One electron on the bare nuclei of C₂H₄FN (SMILES N/C=C/F)

The 8 nuclei of C₂H₄FN are fixed by this idealized Z-matrix, in bohr and degrees:
N1
C2 N1 2.6
C3 C2 2.5 N1 128
F4 C3 2.55 C2 121 N1 180
H5 N1 1.9 C2 114 C3 150
H6 N1 1.9 C2 114 C3 20
H7 C2 2.05 N1 113 H5 −30
H8 C3 2.05 C2 127 N1 0
One nonrelativistic electron in ℝ³ has H = −½Δ − Σ Zᵢ/rᵢ in atomic units. We enclose the deepest levels of this ion, C₂H₄FN³¹⁺.

Bounds are rounded outwards (lower ones down, upper ones up). Percentages come from the printed numbers.

Near a nucleus Z, the other 7 attract by Φ + U₁ + U₂ + …, where the multipole Uₗ has the angular mean square (Mₗrˡ)²/(2l+1), so M₁ is the field. Its 1s level should be near e = −Z²/2 − Φ. Distances are shown rounded, but all sums use them unrounded.
N1: Φ = 6/2.6 + 6/4.58 + 9/6.87 + 2×1/1.9 + 1/3.89 + 1/5.35 ≈ 6.423, so e ≈ −30.923. The fields, 0.89 from C2, 0.29 from C3, 0.28 from H5, 0.28 from H6 and 3 more, combine to M₁ = 1.22; M₂ = 0.392 and M₃ = 0.236.
C2: Φ = 7/2.6 + 6/2.5 + 9/4.40 + 2×1/3.79 + 1/2.05 + 1/4.08 ≈ 8.400, so e ≈ −26.400. The fields, 1.0 from N1, 0.96 from C3, 0.47 from F4, 0.24 from H7 and 3 more, combine to M₁ = 0.775; M₂ = 0.672 and M₃ = 0.287.
C3: Φ = 7/4.58 + 6/2.5 + 9/2.55 + 1/6.08 + 1/4.96 + 1/3.93 + 1/2.05 ≈ 8.565, so e ≈ −26.565. The fields, 1.4 from F4, 0.96 from C2, 0.33 from N1, 0.24 from H8 and 3 more, combine to M₁ = 0.983; M₂ = 0.692 and M₃ = 0.344.
F4: Φ = 7/6.87 + 6/4.40 + 6/2.55 + 1/8.13 + 1/7.47 + 1/4.82 + 1/3.82 ≈ 5.462, so e ≈ −45.962. The fields, 0.92 from C3, 0.31 from C2, 0.15 from N1, 0.068 from H8 and 3 more, combine to M₁ = 1.46; M₂ = 0.444 and M₃ = 0.152.

Cutting space into disjoint balls and their exterior, with Neumann conditions, lowers every level. For a nucleus alone in a ball of radius d, the slopes of hydrogen's regular s and p solutions at Zd give floors, in units of Z²: F (d = 1.2) has its first two levels above −0.501×81 and −0.136×81; N (d = 0.8) has its first two levels above −0.503×49 and −0.181×49; C (d = 0.9) has its first two levels above −0.504×36 and −0.183×36; H (d = 0.6) has no level under −2.557. In F4's ball the others attract by at most Σ Z/(distance − 1.2) ≈ 7/5.67 + 6/3.20 + 6/1.35 + 1/6.93 + 1/6.27 + 1/3.62 + 1/2.62, which rounds up to 8.6. The exterior's potential is harmonic, so it is lowest on some ball's surface. For each ball, here are that attraction, the floors under its first two levels, and the floor under the potential on its surface.
ball | others | first | second | surface
N1 | 8.8 | −33.5 | −17.7 | −17.6
C2 | 12.4 | −30.6 | −19.0 | −19.1
C3 | 12.8 | −31.0 | −19.4 | −19.5
F4 | 8.6 | −49.2 | −19.7 | −16.1
H7 (the worst H) | 10.9 | −13.5 | – | −12.6
So at most 4 levels lie under ρ = −19.7, set by F4's second level, and the ground energy is at least −49.2, against −512 for the united atom.

With that count, Temple's lower bound lies about σ²/(−19.7 − e) under the energy of a trial function with variance σ². A plain 1s has σ² ≈ M₁²/Z² + 9M₂²/2Z⁴ + 45M₃²/Z⁶. The factor 1 + Σ Uₗ(1/(lZ²) + r/((l+1)Z)), over l ≤ L, cancels those multipoles and gains about 9M₁²/4Z⁴ + 15M₂²/2Z⁶ + 525M₃²/8Z⁸.
N1: σ² ≈ 1.22²/49 + 0.392²/534 + 0.236²/2614 ≈ 0.031, and with every remainder bounded it is at most 0.031, costing 0.031/11.2 = 0.0028. Polarizing gains 0.0014 + 9.8×10⁻⁶ + 6.3×10⁻⁷, and leaves σ² ≤ 0.00042, 4.9×10⁻⁵, 2.1×10⁻⁵ for L = 1, 2, 3.
C2: σ² ≈ 0.775²/36 + 0.672²/288 + 0.287²/1037 ≈ 0.018, and with every remainder bounded it is at most 0.019, costing 0.019/6.70 = 0.0028. Polarizing gains 0.0010 + 7.3×10⁻⁵ + 3.2×10⁻⁶, and leaves σ² ≤ 0.0018, 0.00014, 2.6×10⁻⁵ for L = 1, 2, 3.
C3: σ² ≈ 0.983²/36 + 0.692²/288 + 0.344²/1037 ≈ 0.029, and with every remainder bounded it is at most 0.029, costing 0.029/6.87 = 0.0042. Polarizing gains 0.0017 + 7.7×10⁻⁵ + 4.6×10⁻⁶, and leaves σ² ≤ 0.0020, 0.00021, 4.9×10⁻⁵ for L = 1, 2, 3.
F4: σ² ≈ 1.46²/81 + 0.444²/1458 + 0.152²/11810 ≈ 0.026, and with every remainder bounded it is at most 0.027, costing 0.027/26.3 = 0.0010. Polarizing gains 0.00073 + 2.8×10⁻⁶ + 3.5×10⁻⁸, and leaves σ² ≤ 0.00018, 6.9×10⁻⁶, 4.3×10⁻⁶ for L = 1, 2, 3.

Lehmann's method treats the 4 functions together: if (H−λ)(H−ρ) is negative on the span of m of them, m levels lie between λ and ρ. Terms between sites are bounded by Cauchy–Schwarz. This and Ritz's upper bounds take 0.4 s of interval arithmetic. The table has each level's enclosure without polarization, its widths before rounding as L grows, and the best enclosure.
level | near | L=0 | widths at L=1, 2, 3 | best | width/Φ
1 | F4 | [−45.9632, −45.9621] | 7×10⁻⁶, 2×10⁻⁷, 1×10⁻⁷ | [−45.9628975, −45.9628973] | 4×10⁻⁶%
2 | N1 | [−30.9254, −30.9226] | 4×10⁻⁵, 4×10⁻⁶, 2×10⁻⁶ | [−30.924019, −30.924017] | 3×10⁻⁵%
3 | C3 | [−26.5694, −26.5650] | 0.0003, 4×10⁻⁵, 2×10⁻⁵ | [−26.56684, −26.56681] | 0.0004%
4 | C2 | [−26.4031, −26.4002] | 0.0003, 3×10⁻⁵, 1×10⁻⁵ | [−26.40139, −26.40137] | 0.0002%

The C levels spread over at least 0.165, from C3 up to C2. To more digits C3's e is in [−26.5650567, −26.5650566], so level 3 lies between 0.00175 and 0.00179 below it. The balls' −49.2 was 7.0% too low.